Is there a gap in a qutrit chain with the moves 02 ↔ 22, 10 ↔ 11 and 20 ↔ 21?

Each site of an infinite chain has the states |0⟩, |1⟩, |2⟩, and H = Σhᵢ, where hᵢ acts on 2 consecutive sites as P₁ + P₂ + P₃ + P₄, with orthogonal projectors on
P₁: 3|02⟩ − 2|22⟩
P₂: |10⟩ − 2|11⟩
P₃: 3|20⟩ + |21⟩
P₄: the span of |01⟩, |12⟩
Bound Δ, the infimum of the positive spectrum over all finite defects and domain walls between zero-energy states.

All bounds are rounded outwards (lower ones down, upper ones up). The percentage width comes from the printed bounds, as does the percentage after “at least”, which is rounded down.

Up to period 3, the repeating pattern on which no term acts is 0.

Upper bounds. H maps a finite defect in such patterns only to other shapes and positions of it, and any positive level among these is at least Δ. A search of hundreds of defects for low levels gave this example:
- …000 20201 000… reaches more than 1000 shapes. Keeping 3, 10, 40, 200, 1000 of them, always adding the narrowest neighbour (widths up to 5, 5, 5, 6, 8), and minimizing ⟨H²⟩/⟨H⟩, which ignores zero modes, gives Δ ≤ 3.41, 0.751, 0.344, 0.281, 0.262.

On 3 sites, h₁+h₂ splits the strings on which it acts into connected classes:
001: 1
002 022 202 212 222: [[90,−60,0,0,0], [−60,130,0,0,−60], [0,0,207,39,−60], [0,0,39,143,0], [0,−60,−60,0,80]]/130, characteristic polynomial (x − 1)(10985x⁴ − 43940x³ + 54587x² − 21294x + 1458), eigenvalues 0.0862, 0.557, 1, 1.44, …
010 011 (and 1 more with this spectrum): [[6,−2], [−2,9]]/5, eigenvalues 1, 2
012: 2
020 021 220 221: [[207,39,−60,0], [39,103,0,−60], [−60,0,157,39], [0,−60,39,53]]/130, eigenvalues 0, 1 (×2), 2
100 101 110 111: [[1,0,−2,0], [0,6,0,−2], [−2,0,5,−2], [0,−2,−2,8]]/5, characteristic polynomial 125x⁴ − 500x³ + 625x² − 250x + 4, eigenvalues 0.0167, 0.818, 1.18, 1.98
102 112 122: [[58,−26,−30], [−26,117,0], [−30,0,85]]/65, characteristic polynomial (x − 2)(65x² − 130x + 49), eigenvalues (65 − 4√65)/65, (65 + 4√65)/65, 2
200 201 210 211: [[9,0,3,0], [0,19,0,3], [3,0,3,−4], [0,3,−4,9]]/10, characteristic polynomial 500x⁴ − 2000x³ + 2500x² − 1000x + 9, eigenvalues 0.00921, 0.865, 1.14, 1.99

A short certificate, checked exactly, is M = 0.12{h₁,h₂} + 0.43{h₂,h₃} + 0.45{h₃,h₄} + 0.25{h₁,h₃} + 0.75{h₂,h₄} + {h₁,h₄} + ΣᵢΣ_P aᵢ(P) Pᵢ ≥ 0, where h = ΣP:
projector | a₁, a₂, a₃, a₄ | 1 − Σa
P₁ | 0.04, 0.2, 0.45, 0.23 | 0.08
P₂ | 0.05, 0.3, 0.5, 0.07 | 0.08
P₃ | 0.15, 0.85, 0.17, −0.25 | 0.08
P₄ | 0.02, 0.1, 0.7, 0.1 | 0.08
The anticommutators have total weight 1 at each distance up to 3, as in H², and farther terms commute and have products ≥ 0. So the translates of M add up to at most H² − 0.08H, and Δ ≥ 0.08.

Lower bounds. Let εₘ be the least nonzero level of m consecutive terms with open ends. Terms more than 1 apart commute, so their products are ≥ 0, and ‖h‖ ≤ 1. Squaring the block and adding its translates, as Knabe did, then gives Δ ≥ (mεₘ − 1)/(m − 1), which no length below makes positive. More flexibly, a semidefinite program makes Σᵢⱼhᵢhⱼ/(m − |i − j|) − γΣhᵢ/m + Y⊗1 − 1⊗Y ≥ 0 on the block, where Y acts on the excited states of m − 1 terms, within each class of strings that they connect. Over all translates Y cancels and only distant products are missing, so H² ≥ γH and Δ ≥ γ.
m | largest matrix | εₘ ≥ | in the class of | unknowns in Y | γ | seconds
2 | 5 | 0.00921 | 200 | 5 | fails (≈ −0.88) | 0.02
3 | 14 | 0.00921 | 0200 | 55 | 0.0580 | 0.07
4 | 41 | 0.0183 | 10000 | 368 | 0.227 | 0.2
5 | 122 | 0.0183 | 100000 | 2684 | 0.248 | 4
6 | 365 | 0.0183 | 1000000 | – | not run | 0.2

What mattered at m = 4. Each version of that inequality is limited by a worst block state (uncertified), whose products at distance 0, 1, … add up to about the best γ, in units of its energy. With Y = 0 it has ≈0, 18, 52, 30% of its energy on successive terms, whereas Y forces equal shares.
version | % of its energy in the leading parts of h | products by distance | γ
Y = 0 | P₂: 61, P₄: 21, P₃: 18 | 1.000, −1.328, 0.042, ≈0 | none
no products beyond distance 1 | P₁: 73, P₃: 17, P₂: 6, P₄: 4 | 1.0000, −0.9639 | 0.0361
full | P₁: 81, P₃: 10, P₂: 6, P₄: 3 | 1.000, −0.904, 0.107, 0.025 | 0.227

So 0.248 ≤ Δ ≤ 0.262, a width of 5.3% of the upper bound. The level ε₆ ≤ 0.0184, with 42, 53, 5, <1, ≈0, ≈0% of its energy on successive terms, lies at least 92% below Δ: the ends put it inside the bulk gap.